Two-electron density-matrix bounds for MgGeH₂ with Ge–H at 2.3 Å, (6e, 8o)

The model geometry is Cs, with these bond lengths in Å: Mg–Ge 2.59; each Ge–H 1.62. Angles: H1–Ge–H2 89°, H1–Ge–Mg 75°. From there Ge–H1 and Ge–H2 are set to 2.3 Å, the pieces moving rigidly. H is the Coulomb Hamiltonian of 6 electrons in the 8 natural orbitals of a ¹A′ CASSCF/cc-pVDZ solution, with 20 inner orbitals (15 a′, 5 a″) kept full. This finite model is defined by its integrals in double precision, and its lower bounds say nothing about the continuum.

Orbitals (Cs labels; main atomic weights):
1 (a′): σ(Ge–H); H 1s 48%, Ge 4p 42%
2 (a″): σ(Ge–H); H 1s 59%, Ge 4p 37%
3 (a′): σ(Mg–Ge); Mg 3s 51%, Ge 4p 35%
4 (a′): σ*(Mg–Ge); Ge 4p 55%, Mg 3s 28%
5 (a″): σ*(Ge–H); Ge 4p 56%, H 1s 40%
6 (a′): σ*(Ge–H); Ge 4p 50%, H 1s 38%
7 (a′), 8 (a″): Mg 3p

The determinant Φ with occupations |22200000⟩ lies at −2275.9453 hartree. E is H's lowest singlet eigenvalue, in millihartree (mEh) from there, and −E will be called the correlation energy. How closely does each positivity condition bound E, and what does it forbid?

Energy bounds are rounded outwards (lower ones down, upper ones up). The gaps and percentages that follow come from the printed numbers, and are rounded down where marked ≥.

⟨H⟩ is linear in the one- and two-electron density matrices (the moments), so its minimum under conditions that every state obeys is a lower bound, here certified in interval arithmetic. The minimizing moments are called the optimum. With annihilators a, occupations n = a†a and their total N, ⟨B†B⟩ ≥ 0 for any linear combination B of monomials aa (D), a†a† (Q) or a†a (G). For aaa (T1) or a†aa (T2), the three-electron terms cancel in ⟨B†B + BB†⟩ ≥ 0. The moments are spin-invariant, and obey the sum rules ⟨X(N − 6)⟩ = ⟨XS_z⟩ = 0 for X = 1 or a†a. So the 6 electrons form 6 singlet and 9 triplet pairs, and the 10 holes 15 and 30. The 583 distinct moments fill blocks of these sizes.
operators | A′ | A″
D, Q, spin 0 | 21 | 15
D, Q, spin 1 | 13 | 15
G, spin 0 | 34 | 30
G, spin 1 | 34 | 30
T1, spin 1/2 | 85 | 83
T1, spin 3/2 | 25 | 31
T2, spin 1/2 | 260 | 252
T2, spin 3/2 | 110 | 114

H couples Φ by V = 77 mEh to a function with occupations |22020000⟩ that lies Δ = 256 above it, so those two alone reach about Δ/2 − √(V² + Δ²/4) = −21. Full CI (606 ¹A′ functions) gives a state Ψ with the leading weights |22200000⟩ 0.807, |22020000⟩ 0.049, |11201100⟩ 0.039, |20202000⟩ 0.016, |02200200⟩ 0.012, |02202000⟩ 0.0078 and occupations 1.878, 1.875, 1.833, 0.151, 0.115, 0.112, 0.018, 0.018. Ψ proves E ≤ −105.596 and is numerically exact, so a lower bound's gap to that is its own slack. Among cheaper upper bounds, CISD (73 functions) gives −93.1, CISDT (239 functions) gives −94.9 and CISDTQ (464 functions) gives −104.97.

In the ladder, Pauli caps each spin orbital at one electron. An eigenvalue is the least value of a condition's mean square over B with coefficients of norm 1, and the last column has those below −10⁻⁵ of the next two conditions, at each optimum.
conditions | E ≥ | gap | gap over −E | seconds | eigenvalues
D | −1091 | 985.404 | 933% | 0.2 | Q −2.0, G −6.0
D+Pauli | −778 | 672.404 | 637% | 0.2 | Q −1.0, G −2.4
DQ | −306 | 200.404 | 190% | 0.2 | G −1.0, T1 −0.29
DG | −117.15 | 11.554 | 11% | 0.3 | Q −0.056, T1 −0.060
DQG | −115.83 | 10.234 | 9.7% | 0.3 | T1 −0.014, T2 −0.026
DQG+T1 | −111.25 | 5.654 | 5.4% | 0.6 | T2 −0.011
DQG+T2 | −106.186 | 0.590 | 0.56% | 5.1 | T1 −0.00014
DQG+T1+T2 | −106.172 | 0.576 | 0.55% | 6.5 | –

D alone lets orbital 2 [σ(Ge–H)] hold 2.59 electrons, and Pauli closes 32% of the D gap.

The D+Pauli optimum violates Q, for example on orbitals 1, 2 [σ(Ge–H)]. Take B₁ = a†₁↑a†₁↓ and B₂ = a†₂↑a†₂↓.
rounded mean of | Ψ | D+Pauli
B₁†B₁ = (1−n₁↑)(1−n₁↓) = 1 − n₁↑ − n₁↓ + n₁↑n₁↓ | 0.029 | 0.237
B₂†B₂ = (1−n₂↑)(1−n₂↓) = 1 − n₂↑ − n₂↓ + n₂↑n₂↓ | 0.032 | −0.012
B₁†B₂ = a₁↓a₁↑a†₂↑a†₂↓ = a†₂↑a†₂↓a₁↓a₁↑ | 0.025 | −0.805
The last column's −0.012 for B₂ is already impossible, and the cross term makes it worse. For B = B₁ + B₂, ⟨B†B⟩ = 0.237 − 0.012 − 2×0.805 = −1.385, against 0.111 in Ψ. In all, Q closes 70% of the D+Pauli gap. Imposing this 2×2 block alone gives E ≥ −731, or 10% of the gain from Q. All of Q on these 2 orbitals gives E ≥ −654, or 26% of that gain.

The DQ optimum violates G, for example on orbitals 1 [σ(Ge–H)], 3 [σ(Mg–Ge)], 4 [σ*(Mg–Ge)] and 6 [σ*(Ge–H)]. Take B₁ = a†₄↑a₃↑, B₂ = a†₃↓a₄↓ and B₃ = a†₁↑a₆↑.
rounded mean of | Ψ | DQ
B₁†B₁ = n₃↑(1−n₄↑) = n₃↑ − n₃↑n₄↑ | 0.909 | 0.826
B₂†B₂ = (1−n₃↓)n₄↓ = n₄↓ − n₃↓n₄↓ | 0.068 | 0.153
B₃†B₃ = (1−n₁↑)n₆↑ = n₆↑ − n₁↑n₆↑ | 0.030 | 0.099
B₁†B₂ = a†₃↑a₄↑a†₃↓a₄↓ = a†₃↑a†₃↓a₄↓a₄↑ | −0.224 | −0.379
B₁†B₃ = a†₃↑a₄↑a†₁↑a₆↑ = −a†₁↑a†₃↑a₆↑a₄↑ | −0.004 | −0.285
B₂†B₃ = a†₄↓a₃↓a†₁↑a₆↑ = −a†₁↑a†₄↓a₆↑a₃↓ | 0.002 | −0.001
For B = B₁ + B₂ + B₃, the last column gives ⟨B†B⟩ = 0.826 + 0.153 + 0.099 − 2×0.379 − 2×0.285 − 2×0.001 = −0.252, against 0.555 in Ψ. In all, G closes 95% of the DQ gap. Imposing this 3×3 block alone gives E ≥ −301.9, or 2.2% of the gain from G. All of G on these 4 orbitals gives E ≥ −290.0, or 8.4% of that gain.

The DG optimum violates Q, for example on orbitals 1, 2 [σ(Ge–H)] and 5, 6 [σ*(Ge–H)]. Take B₁ = a†₅↑a†₅↓, B₂ = a†₆↑a†₆↓, B₃ = a†₂↑a†₂↓ and B₄ = a†₁↑a†₁↓.
rounded mean of | Ψ | DG
B₁†B₁ = (1−n₅↑)(1−n₅↓) = 1 − n₅↑ − n₅↓ + n₅↑n₅↓ | 0.915 | 0.924
B₂†B₂ = (1−n₆↑)(1−n₆↓) = 1 − n₆↑ − n₆↓ + n₆↑n₆↓ | 0.913 | 0.924
B₃†B₃ = (1−n₂↑)(1−n₂↓) = 1 − n₂↑ − n₂↓ + n₂↑n₂↓ | 0.032 | 0.046
B₄†B₄ = (1−n₁↑)(1−n₁↓) = 1 − n₁↑ − n₁↓ + n₁↑n₁↓ | 0.029 | 0.038
B₁†B₂ = a₅↓a₅↑a†₆↑a†₆↓ = a†₆↑a†₆↓a₅↓a₅↑ | 0.023 | 0.032
B₁†B₃ = a₅↓a₅↑a†₂↑a†₂↓ = a†₂↑a†₂↓a₅↓a₅↑ | −0.130 | −0.164
B₁†B₄ = a₅↓a₅↑a†₁↑a†₁↓ = a†₁↑a†₁↓a₅↓a₅↑ | −0.092 | −0.094
B₂†B₃ = a₆↓a₆↑a†₂↑a†₂↓ = a†₂↑a†₂↓a₆↓a₆↑ | −0.089 | −0.104
B₂†B₄ = a₆↓a₆↑a†₁↑a†₁↓ = a†₁↑a†₁↓a₆↓a₆↑ | −0.113 | −0.152
B₃†B₄ = a₂↓a₂↑a†₁↑a†₁↓ = a†₁↑a†₁↓a₂↓a₂↑ | 0.025 | 0.002
For B = B₁ + B₂ + 3B₃ + 3B₄, the last column gives ⟨B†B⟩ = 0.924 + 0.924 + 9×0.046 + 9×0.038 + 2×0.032 − 6×0.164 − 6×0.094 − 6×0.104 − 6×0.152 + 18×0.002 = −0.380, against 0.329 in Ψ. In all, Q closes 11% of the DG gap. Imposing this 4×4 block alone gives E ≥ −117.06, or 6.8% of the gain from Q. All of Q on these 4 orbitals gives E ≥ −116.95, or 15% of that gain.

The DQG optimum violates T1, for example on orbitals 2 [σ(Ge–H)] and 5, 6 [σ*(Ge–H)]. Take B₁ = a₆↓a₆↑a₂↑ and B₂ = a₅↓a₅↑a₂↑ (braces are anticommutators).
rounded mean of | Ψ | DQG
{B₁†, B₁} = n₂↑n₆↑n₆↓ + (1−n₂↑)(1−n₆↑)(1−n₆↓) = 1 − n₂↑ − n₆↑ − n₆↓ + n₂↑n₆↑ + n₂↑n₆↓ + n₆↑n₆↓ | 0.0399 | 0.0455
{B₂†, B₂} = n₂↑n₅↑n₅↓ + (1−n₂↑)(1−n₅↑)(1−n₅↓) | 0.0240 | 0.0134
{B₁†, B₂} = [n₂↑ + (1−n₂↑)]a†₆↑a†₆↓a₅↓a₅↑ = a†₆↑a†₆↓a₅↓a₅↑ | 0.0229 | 0.0265
In the last column the cross term's size exceeds the Cauchy–Schwarz limit √(0.0455×0.0134) = 0.0247. For B = B₁ − 2B₂, ⟨B†B + BB†⟩ = 0.0455 + 4×0.0134 − 4×0.0265 = −0.0069, against 0.0443 in Ψ. In all, T1 closes 45% of the DQG gap. Imposing this 2×2 block alone gains next to nothing. All of T1 on these 3 orbitals gains next to nothing.

The DQG optimum violates T2, for example on orbitals 2 [σ(Ge–H)], 3 [σ(Mg–Ge)], 4 [σ*(Mg–Ge)] and 5 [σ*(Ge–H)]. Take B₁ = a†₂↓a₅↑a₃↑ and B₂ = a†₃↓a₄↑a₃↑.
rounded mean of | Ψ | DQG
{B₁†, B₁} = (1−n₂↓)n₃↑n₅↑ + n₂↓(1−n₃↑)(1−n₅↑) = n₂↓ − n₂↓n₃↑ − n₂↓n₅↑ + n₃↑n₅↑ | 0.101 | 0.111
{B₂†, B₂} = n₃↑(1−n₃↓)n₄↑ + (1−n₃↑)n₃↓(1−n₄↑) | 0.008 | 0.004
{B₁†, B₂} = −[n₃↑ + (1−n₃↑)]a†₃↓a†₅↑a₄↑a₂↓ = −a†₃↓a†₅↑a₄↑a₂↓ | −0.013 | −0.030
In the last column the cross term's size exceeds the Cauchy–Schwarz limit √(0.111×0.004) = 0.021. For B = B₁ + 3B₂, ⟨B†B + BB†⟩ = 0.111 + 9×0.004 − 6×0.030 = −0.033, against 0.095 in Ψ. In all, T2 closes 94% of the DQG gap. Imposing this 2×2 block alone gives E ≥ −115.80, or 0.3% of the gain from T2. All of T2 on these 4 orbitals gives E ≥ −115.74, or 0.9% of that gain.

The DQG+T1 optimum violates T2, for example on orbitals 5, 6 [σ*(Ge–H)] and 8 [Mg 3p]. Take B₁ = a†₈↓a₆↑a₅↑, B₂ = a†₅↓a₆↑a₅↑ and B₃ = a†₈↓a₈↑a₆↑.
rounded mean of | Ψ | DQG+T1
{B₁†, B₁} = n₅↑n₆↑(1−n₈↓) + (1−n₅↑)(1−n₆↑)n₈↓ = n₈↓ + n₅↑n₆↑ − n₅↑n₈↓ − n₆↑n₈↓ | 0.0104 | 0.0092
{B₂†, B₂} = n₅↑(1−n₅↓)n₆↑ + (1−n₅↑)n₅↓(1−n₆↑) | 0.0061 | 0.0056
{B₃†, B₃} = n₆↑n₈↑(1−n₈↓) + (1−n₆↑)(1−n₈↑)n₈↓ | 0.0040 | 0.0009
{B₁†, B₂} = −[n₅↑n₆↑ − (1−n₅↑)(1−n₆↑)]a†₅↓a₈↓ = (1 − n₅↑ − n₆↑)a†₅↓a₈↓ | 0.0012 | 0.0034
{B₁†, B₃} = −[n₆↑(1−n₈↓) − (1−n₆↑)n₈↓]a†₅↑a₈↑ = −(n₆↑ − n₈↓)a†₅↑a₈↑ | 0.0001 | 0.0034
{B₂†, B₃} = −[n₆↑ + (1−n₆↑)]a†₅↑a†₈↓a₈↑a₅↓ = −a†₅↑a†₈↓a₈↑a₅↓ | 0.0002 | −0.0012
For B = B₁ − B₂ − 2B₃, the last column gives ⟨B†B + BB†⟩ = 0.0092 + 0.0056 + 4×0.0009 − 2×0.0034 − 4×0.0034 − 4×0.0012 = −0.0068, against 0.0305 in Ψ. In all, T2 closes 90% of the DQG+T1 gap. Imposing this 3×3 block alone gains next to nothing. All of T2 on these 3 orbitals gains next to nothing.

The optima's moments, here and above, are uncertified. In this selection, n with no arrow counts both spins, and S is an orbital's spin.
rounded mean of | Ψ | DQG+T1+T2 | DQG+T1 | DQG | DQ
n₁ | 1.878 | 1.876 | 1.867 | 1.863 | 1.587
n₂ | 1.875 | 1.873 | 1.865 | 1.862 | 1.610
n₃ | 1.833 | 1.830 | 1.814 | 1.805 | 1.653
n₄ | 0.151 | 0.153 | 0.169 | 0.167 | 0.307
n₅ | 0.115 | 0.117 | 0.120 | 0.124 | 0.254
n₆ | 0.112 | 0.113 | 0.116 | 0.121 | 0.221
n₇ | 0.018 | 0.019 | 0.025 | 0.029 | 0.189
n₈ | 0.018 | 0.019 | 0.025 | 0.029 | 0.178
a†₄↑a†₄↓a₃↓a₃↑ | −0.224 | −0.224 | −0.233 | −0.241 | −0.379
a†₅↑a†₅↓a₂↓a₂↑ | −0.130 | −0.131 | −0.140 | −0.157 | −0.161
a†₆↑a†₆↓a₁↓a₁↑ | −0.113 | −0.114 | −0.122 | −0.141 | −0.156
S₁·S₂ | −0.036 | −0.036 | −0.033 | −0.024 | 0.001
S₅·S₆ | −0.033 | −0.033 | −0.033 | −0.026 | −0.041

So −106.172 ≤ E ≤ −105.596. CISD provably holds at least 93.1/115.83 ≥ 80.3% of the correlation energy by DQG, and 93.1/106.172 ≥ 87.6% by DQG+T1+T2.